Three electrons in a double well, in one dimension

Three electrons (ħ = m = 1) move in the continuum on the whole line, in the potential v(x) = −6 exp(−(x + 1)²) − 6.5 exp(−(x − 1)²). They have the softened Coulomb repulsion w(r) = 2/√(r² + 1). E is the lowest doublet, and E′ the lowest quartet.

Bounds, including those on v, orbital energies and Onsager's cost, are rounded outwards (lower ones down, upper ones up). Gaps and the percentage recovered come from the printed numbers.

Cutting the line at ±6 with Neumann conditions can only lower E, and v ≥ −0.001 outside. With one, two or three electrons out there, their repulsion dropped and the rest bounded as below, the energy is at least −9.277 − 0.001 = −9.278, −5.345 − 2 × 0.001 = −5.347 or −3 × 0.001 = −0.003. So a lower bound for |x| < 6 holds on the whole line, up to −9.278.

Inside the cuts, orbitals 1 to 4 have energies of at least −5.345, −4.679, −2.903, −1.537. Dropping w gives E ≥ −2 × 5.345 − 4.679 = −15.369.

Onsager: w is positive definite, so the three electrons with countercharges 1.3 and 1.6 at −1 and 1 have energy ≥ 0, self-terms included. In place of their repulsion, v gains 1.3w(|x + 1|) + 1.6w(|x − 1|), at a cost of ½(3 + 1.3² + 1.6²)w(0) + 2.08w(2) ≤ 9.111. The new levels inside the cuts give E ≥ −2 × 1.201 − 0.722 − 9.111 = −12.235, recovering 83% of w's effect (about 3.79).

A preliminary trial state gives E ≤ −11.57. Bazley's inequality w ≥ P[P(w + c)⁻¹P]⁻¹P − c holds for any projection P and shift c > 0. If P keeps the orbital products with energy under the cutoff −11.57 + 3c, all others stay at or above −11.57, and a finite matrix gives the bound. Projected singly, the pairs in the orbitals (1,1,2), even or odd under exchange, would trade means for harmonic means:
pair | number | ⟨w⟩ | 1/⟨1/(w + 0.3)⟩ − 0.3
(1,1) even | 1 | 1.556 | 1.460
(1,2) odd | 1.5 | 1.293 − 0.245 ≈ 1.048 | 0.995
(1,2) even | 0.5 | 1.293 + 0.245 ≈ 1.538 | 1.424
First order is about −15.369 + 1.556 + 1.5 × 1.048 + 0.5 × 1.538 ≈ −11.472. The cutoff −10.67 keeps twelve doublets and gives −11.596. The best trial state's main configurations in the first eight orbitals have these uncertified weights.
orbitals | energy | in that matrix's lowest state | in the best trial state
(1,1,2) | −2 × 5.345 − 4.679 = −15.369 | 0.9609 | 0.9594
(1,2,3) | −5.345 − 4.679 − 2.903 = −12.927 | 0.0217 | 0.0215
(1,1,3) | −2 × 5.345 − 2.903 = −13.593 | 0.0093 | 0.0094
(1,1,4) | −2 × 5.345 − 1.537 = −12.227 | 0.0062 | 0.0068
(1,2,2) | −5.345 − 2 × 4.679 = −14.703 | 0.0013 | 0.0010
(1,2,4) | −5.345 − 4.679 − 1.537 = −11.561 | 0.0004 | 0.0005
(2,3,3) | −4.679 − 2 × 2.903 = −10.485 | left out | 0.0004
all others | – | 0.0002 | 0.0010

Rayleigh–Ritz with walls at ±6 gives upper bounds, and gaps are relative to w's effect, 3.79.
c | cutoff | Neumann states | lower | upper | gap | time
0.3 | −10.67 | 12 | −11.596 | −11.574 | 0.58% | 90 ms
1 | −8.57 | 39 | −11.5824 | −11.5786 | 0.10% | 0.11 s
2 | −5.57 | 114 | −11.58036 | −11.57961 | 0.020% | 0.14 s
3 | −2.57 | 275 | −11.57999 | −11.57977 | 0.0058% | 0.22 s
5 | 3.43 | 878 | −11.579855 | −11.579826 | 0.00077% | 0.91 s
At the fixed cutoff −2.57, c = 0.15 gives −11.58045, c = 1.5 gives −11.58010, c = 3 gives −11.57999 and c = 3.3 gives only the omitted states' −2.57 − 3 × 3.3 = −12.47. Altogether −11.579855 ≤ E ≤ −11.579826.

The same method encloses the other state.
state | bound without w (inside the cuts) | main orbitals and weight | lower | upper | minus E
lowest quartet | −12.927 | (1,2,3), 98% | −9.553457 | −9.553443 | [2.026369, 2.026412]

Other repulsions give:
w | E | E′ − E
0.2/√(r² + 1) | [−14.97891, −14.97890] | [2.39754, 2.39756]
0.5/√(r² + 1) | [−14.40053, −14.40051] | [2.33183, 2.33187]
1/√(r² + 1) | [−13.44756, −13.44753] | [2.22623, 2.22630]
3/√(r² + 1) | [−9.75861, −9.75842] | [1.23842, 1.83861]